Temple and Lehmann bounds for a power plus a logarithm in the p wave

In the continuum in three dimensions, H = −∇² + V(r) (ħ = 1, mass ½), with V(r) = r² + 4 ln r. Bound the lowest level E with ℓ = 1, using N-term polynomials in r times r² e^(−2r) or in r² times r² e^(−0.7r²) as reduced radial functions. Errors are relative to the kinetic energy.

Bounds are rounded outwards (lower ones down, upper ones up), and Temple's parameter ρ is rounded down. Errors and the gap come from the printed numbers.

Temple's bound, E ≥ ⟨H⟩ − σ²/(ρ − ⟨H⟩) with σ² = ⟨H²⟩ − ⟨H⟩², follows from (H − E)(H − ρ) ≥ 0. It needs a ρ above ⟨H⟩ and no higher than the rest of this sector's spectrum. Interval arithmetic shows V + 2/r² ≥ 24.903 + 0.13589501/sinh²(0.31r) − 25.823031 sech²(0.31r). That Pöschl–Teller potential, a constant plus α²s(s − 1)/sinh²(αr) − α²b(b + 1) sech²(αr) with α = 0.31, s = 1.79 and b = 15.9, adds −α²(b − s − 2n)² to that constant for n nodes. It therefore has its second level at 24.903 − (0.31·12.11)² ≈ 10.810, so take ρ = 10.8. For reference, node counting gives 5.982942 < E < 5.982943, with a kinetic energy near 3.70. The tables give the N-term Ritz upper bound, that state's variance and Temple bound, and Lehmann's lower bound. Brackets give errors from the middle of the node count's interval.

For u = r² e^(−2r), Hu/u = 8/r − 4 + r² + 4 ln r. ⟨1/r⟩ = 1, ⟨r²⟩ = 15/8 = 1.875 and ⟨ln r⟩ ≈ 0.119823, so ⟨H⟩ ≈ 6.35429. The square is 64/r² − 64/r + 16 + 16r − 8r² + r⁴ + 16 ln²(r) + 64 ln(r)/r − 32 ln r + 8r² ln r, so ⟨H²⟩ ≈ 85.3333 − 64.0000 + 16.0000 + 20.0000 − 15.0000 + 6.5625 + 3.7709 − 8.3313 − 3.8343 + 7.2973 ≈ 47.798 and σ² ≈ 7.421. Temple subtracts 7.421/4.446 ≈ 1.669.
With u normalized and ru added, the matrices of 1, H and H² are S ≈ [[1, 1.25], [1.25, 1.875]], H ≈ [[6.35429, 7.88037], [7.88037, 13.7112]] and G ≈ [[47.7984, 51.4173], [51.4173, 116.162]]. From the unrounded entries, Ritz's equation is λ² − 18.9586λ + 80.0789 ≈ 0. Lehmann's bound, the best Temple bound in the span, is the root below ρ of det(G − ρH − λ(H − ρS)), here λ² − 40.0577λ + 187.313 ≈ 0.
N | Ritz | its σ² | its Temple bound | Lehmann
1 | 6.36 (10%) | 7.42 | 4.68 (35%) | 4.68 (35%)
2 | 6.353 (10%) | 6.96 | 4.78 (33%) | 5.40 (16%)
3 | 6.0464 (1.7%) | 0.982 | 5.83 (4.1%) | 5.919 (1.7%)
4 | 5.997 (0.38%) | 0.679 | 5.85 (3.6%) | 5.936 (1.3%)
6 | 5.9853 (0.064%) | 0.0755 | 5.969 (0.38%) | 5.9781 (0.13%)
8 | 5.98334 (0.011%) | 0.0325 | 5.9765 (0.17%) | 5.9807 (0.061%)
At N = 8 (0.1 s), the Ritz state's innermost 1% of probability carries 67% of σ², and its outermost 1% carries 17%. The node count's ρ = 10.97 would take Lehmann's bound to 5.9815 (0.039%).

For u = r² e^(−0.7r²), Hu/u = 7 − 0.96r² + 4 ln r. ⟨r²⟩ = 25/14 ≈ 1.785714 and ⟨ln r⟩ ≈ 0.1833422, so ⟨H⟩ ≈ 6.01908. The square is 49 − 13.44r² + 0.9216r⁴ + 16 ln²(r) + 56 ln r − 7.68r² ln r, so ⟨H²⟩ ≈ 49.00000 − 24.00000 + 4.11429 + 2.49926 + 10.26716 − 5.25726 ≈ 36.62345 and σ² ≈ 0.3941. Temple subtracts 0.3941/4.781 ≈ 0.08243.
Adding r²u gives S ≈ [[1, 1.78571], [1.78571, 4.46429]], H ≈ [[6.01908, 10.9524], [10.9524, 34.0138]] and G ≈ [[36.6234, 68.7188], [68.7188, 285.286]]. From the unrounded entries, Ritz's equation is λ² − 17.06674λ + 66.46410 ≈ 0. Lehmann's is λ² − 19.8076λ + 82.3527 ≈ 0.
N | Ritz | its σ² | its Temple bound | Lehmann
1 | 6.0191 (0.98%) | 0.394 | 5.936 (1.3%) | 5.936 (1.3%)
2 | 6.0126 (0.80%) | 0.372 | 5.934 (1.3%) | 5.937 (1.2%)
3 | 5.9905 (0.20%) | 0.155 | 5.958 (0.67%) | 5.968 (0.40%)
4 | 5.9865 (0.096%) | 0.0965 | 5.966 (0.46%) | 5.969 (0.38%)
6 | 5.98391 (0.026%) | 0.0402 | 5.9755 (0.20%) | 5.9763 (0.18%)
8 | 5.98331 (0.0099%) | 0.0206 | 5.9790 (0.11%) | 5.9792 (0.10%)
At N = 8 (0.7 s), the Ritz state's innermost 1% of probability carries 59% of σ², and its outermost 1% carries 8%.

With ρ = 10.8, the tables give at best 5.9807 ≤ E ≤ 5.98331, a gap of 0.071%.